Certified correlations of the spin-(3/2, ½, ½, ½) Heisenberg AB₃ chain

Each cell n ∈ ℤ has spins aₙ, bₙ, cₙ and dₙ of lengths 3/2, ½, ½ and ½ (ħ = 1), and

H = Σₙ [aₙ·bₙ + aₙ·cₙ + aₙ·dₙ + bₙ·aₙ₊₁ + cₙ·aₙ₊₁ + dₙ·aₙ₊₁].

Bound the mean of O = aₙ·aₙ₊₁, averaged over n, in every ground state, and then other correlations.

Bounds, including those on probabilities, are rounded outwards (lower ones down, upper ones up). Widths and probabilities come from the printed bounds.

The spectrum of O runs from −3.75 to 2.25. A matrix-product state of bond dimension χ = 48 has energy at most U = −5.6563 per cell. A ground state of H is a trial state for H + tΣₙO, so if that operator's energy is at least L(t), then t⟨O⟩ ≥ L(t) − U.

For t = 0.5, that operator is the sum of the translates of

K = a₁·b₁ + a₁·c₁ + a₁·d₁ + b₁·a₂ + c₁·a₂ + d₁·a₂ + 0.5 a₁·a₂.

The lowest sectors of K begin at −4.875 for total spin ½, −4.875 for 3/2 and −2.375 for 5/2. So ⟨O⟩ ≥ (−4.875 + 5.6563)/0.5 ≥ 1.562.

Averaged over translations, any state's density matrix on the consecutive sites a₁, b₁, c₁, d₁, a₂, b₂, c₂, d₂, a₃ (written a₁…a₃) has equal marginals on its first and last five spins. Minimizing the energy over all such matrices, at round values of t picked with hindsight from the optimization below, gives:

t | L(t) | ⟨O⟩
−5 | −16.815 | ≤ 2.232
−2 | −10.123 | ≤ 2.234
−1 | −7.924 | ≤ 2.268
0.2 | −5.3981 | ≥ 1.291
0.5 | −4.842 | ≥ 1.628
1 | −4.643 | ≥ 1.013

With t optimized for each side, and shown rounded, the interval closes as follows. Each row rests on separate certificates, which are not printed. At infinite t, H drops out, which leaves a bound on O alone, such as an end of its spectrum. Widths are fractions of the operator's spectral range.

best cluster tried of each length, by L(0) | L(0) | best t (lower, upper) | ⟨O⟩ | width | time
a₁…a₂ | −6.00001 | 0.50, −∞ | 1.562 to 2.25 | 11% | 0.1 s
a₁…b₂ | −6.00001 | 0.50, −∞ | 1.562 to 2.25 | 11% | 0.2 s
a₁…d₂ | −6.00001 | 0.507, −∞ | 1.572 to 2.25 | 11% | 0.4 s
a₁…a₃ | −5.798 | 0.542, −3.1 | 1.633 to 2.230 | 10% | 4 s

Without any U, a₁…a₃ allows −3.001 to 2.25; with U = −4.49999 (χ = 1), −0.057 to 2.25; with U = −5.127 (χ = 2), 0.768 to 2.25; with U = −5.536 (χ = 4), 1.418 to 2.25; with U = −5.638 (χ = 8), 1.600 to 2.235.

The same method bounds other means. The last two columns, from the density matrix that gives L(0) and from the trial state, are uncertified.

operator | spectral range | proved on a₁…a₃ | width | at L(0) | trial state
aₙ·bₙ | 2 | −1.164 to −0.675 | 24% | −0.966 | −0.943
bₙ·cₙ | 1 | 0.211 to 0.25 | 3.9% | 0.250 | 0.250
dₙ·bₙ₊₁ | 1 | 0.120 to 0.25 | 13% | 0.226 | 0.208
aₙ·aₙ₊₁ | 6 | 1.633 to 2.230 | 10% | 2.035 | 1.874
aₙ·bₙ₊₁ | 2 | −0.956 to −0.316 | 32% | −0.674 | −0.535

These averages over n have consequences. The spins aₙ and bₙ add up to 1 with mean probability 71.2 to 95.7%.